The critical coupling of a well with an algebraic tail in two dimensions

(a) A particle in two dimensions has H = p² − λv, with ħ = 1, v = y²(1 + 3y) and y = 1/(1 + r²). Enclose the coupling λ₁ above which it has a negative level with angular momentum ℓ = 1.
(b) As in (a), with ℓ = 2.
(c) As in (a), with ℓ = 3.

Bounds are rounded outwards (lower ones down, upper ones up), and β is rounded up. Gaps and percentages come from the rounded numbers as printed.

(a) Writing ψ = re^(iθ)f(r) makes f a radial function in 4 dimensions, with ∇²f = f″ + 3f′/r and weight r³. Below, f, g, h and both sides of the rule for −∇² carry an unwritten factor y, which gives the zero-energy decay. Let G invert f ↦ −∇²f; here −∇² takes yⁿ to (4n + 4)[(n + 2)yⁿ⁺² − nyⁿ⁺¹]. Then 1/λ₁ is the top eigenvalue of the positive Birman–Schwinger operator K = Gv. The trace of K is ∫rv dr/2 = 5/8, so λ₁ ≥ 8/5 = 1.6.

For f > 0 and g = Kf, −∇²g = vf, so Barta's inequality and the Rayleigh quotient of g give inf f/g ≤ λ₁ ≤ ∫vfg/∫vg². Integrals use ∫yⁿ⁺¹/∫yⁿ = n/(n + 2) with that factor squared and the weight, in units of ∫y².

With f = 1, vf = y² + 3y³ and g = (1/8)h, where h = 2 + y.
  (2 + y)(f/g − 8/3) = 8/3 − 8y/3 = (8/3)(1 − y) ≥ 0
  ∫vfh = 2 + 7/2 + 9/10 = 32/5
  ∫vh² = 4 + 8 + 39/10 + 3/5 = 33/2
So λ₁ ≥ 8/3 > 2.6666 and λ₁ ≤ 8·(32/5)/(33/2) = 512/165 < 3.1031.

With f = 2 + y, vf = 2y² + 7y³ + 3y⁴ and g = (1/48)h, where h = 29 + 17y + 3y².
  (29 + 17y + 3y²)(f/g − 144/49) = 528/49 − 96y/49 − 432y²/49 = (1 − y)(528/49 + 432y/49) ≥ 0
  ∫vfh = 58 + 237/2 + 318/5 + 72/5 + 9/7 = 3581/14
  ∫vh² = 841 + 3509/2 + 10263/10 + 1491/5 + 45 + 81/28 = 111101/28
So λ₁ ≥ 144/49 > 2.9387 and λ₁ ≤ 48·(3581/14)/(111101/28) < 3.0943.

By the trace, K's other eigenvalues are at most 5/8 − 111101/343776 ≤ 0.31 = β. This f has ∫vf² = 4 + 8 + 39/10 + 3/5 = 33/2, and Temple's inequality for K gives λ₁ ≥ (∫vfg − β∫vf²)/(∫vg² − β∫vfg) = (3581/672 − 0.31·(33/2))/(111101/64512 − 0.31·(3581/672)) > 3.0454.

So 3.0454 ≤ λ₁ ≤ 3.0943, a gap of 1.6% of λ₁ itself. Numerically (uncertified) λ₁ ≈ 3.09332. On the same scale the lower bounds 1.6000, 2.6666, 2.9387 and 3.0454 miss it by 48%, 14%, 5.0% and 1.5%, and the upper bounds 3.1031 and 3.0943 by 0.32% and 0.032%.

(b) Writing ψ = r²e^(2iθ)f(r) makes f a radial function in 6 dimensions, with ∇²f = f″ + 5f′/r and weight r⁵. Below, f, g, h and both sides of the rule for −∇² carry an unwritten factor y², which gives the zero-energy decay. Let G invert f ↦ −∇²f; here −∇² takes yⁿ to (4n + 8)[(n + 3)yⁿ⁺² − nyⁿ⁺¹]. The trace of K is ∫rv dr/4 = 5/16, so λ₁ ≥ 16/5 = 3.2.

Integrals use ∫yⁿ⁺¹/∫yⁿ = (n + 1)/(n + 4) with that factor squared and the weight, in units of ∫y².

With f = 1, vf = y² + 3y³ and g = (1/96)h, where h = 7 + 6y.
  (7 + 6y)(f/g − 59/8) = 355/8 − 177y/4 ≥ 0
  ∫vfh = 7 + 27/2 + 36/7 = 359/14
  ∫vh² = 49 + 231/2 + 576/7 + 135/7 = 3725/14
So λ₁ ≥ 59/8 > 7.37 and λ₁ ≤ 96·(359/14)/(3725/14) = 34464/3725 < 9.26.

With f = 7 + 6y, vf = 7y² + 27y³ + 18y⁴ and g = (1/480)h, where h = 311 + 342y + 108y².
  (311 + 342y + 108y²)(f/g − 49/6) = 4921/6 + 87y − 882y² = (1 − y)(795 + 882y) + 151/6 ≥ 0
  ∫vfh = 2177 + 10791/2 + 31176/7 + 1620 + 1620/7 = 194287/14
  ∫vh² = 96721 + 502887/2 + 1644624/7 + 782865/7 + 194400/7 + 2916 = 10158905/14
So λ₁ ≥ 49/6 > 8.16 and λ₁ ≤ 480·(194287/14)/(10158905/14) = 5664/617 < 9.18.

So 8.16 ≤ λ₁ ≤ 9.18, a gap of 11% of λ₁ itself. Numerically (uncertified) λ₁ ≈ 9.159. On the same scale the lower bounds 3.20, 7.37 and 8.16 miss it by 65%, 20% and 11%, and the upper bounds 9.26 and 9.18 by 1.1% and 0.23%.

(c) Writing ψ = r³e^(3iθ)f(r) makes f a radial function in 8 dimensions, with ∇²f = f″ + 7f′/r and weight r⁷. Below, f, g, h and both sides of the rule for −∇² carry an unwritten factor y³, which gives the zero-energy decay. Let G invert f ↦ −∇²f; here −∇² takes yⁿ to (4n + 12)[(n + 4)yⁿ⁺² − nyⁿ⁺¹]. The trace of K is ∫rv dr/6 = 5/24, so λ₁ ≥ 24/5 = 4.8.

Integrals use ∫yⁿ⁺¹/∫yⁿ = (n + 2)/(n + 6) with that factor squared and the weight, in units of ∫y².

With f = 1, vf = y² + 3y³ and g = (1/240)h, where h = 8 + 9y.
  (8 + 9y)(f/g − 14) = 128 − 126y ≥ 0
  ∫vfh = 8 + 33/2 + 15/2 = 32
  ∫vh² = 64 + 168 + 285/2 + 81/2 = 415
So λ₁ ≥ 14 and λ₁ ≤ 240·32/415 = 1536/83 < 18.51.

With f = 8 + 9y, vf = 8y² + 33y³ + 27y⁴ and g = (1/120)h, where h = 41 + 63y + 27y².
  (41 + 63y + 27y²)(f/g − 31/2) = 649/2 + 207y/2 − 837y²/2 = (1 − y)(315 + 837y/2) + 19/2 ≥ 0
  ∫vfh = 328 + 1857/2 + 945 + 432 + 1701/22 = 29819/11
  ∫vh² = 1681 + 10209/2 + 12045/2 + 7317/2 + 25515/22 + 1701/11 = 195590/11
So λ₁ ≥ 31/2 = 15.5 and λ₁ ≤ 120·(29819/11)/(195590/11) < 18.30.

So 15.50 ≤ λ₁ ≤ 18.30, a gap of 15% of λ₁ itself. Numerically (uncertified) λ₁ ≈ 18.193. On the same scale the lower bounds 4.80, 14.00 and 15.50 miss it by 74%, 23% and 15%, and the upper bounds 18.51 and 18.30 by 1.7% and 0.59%.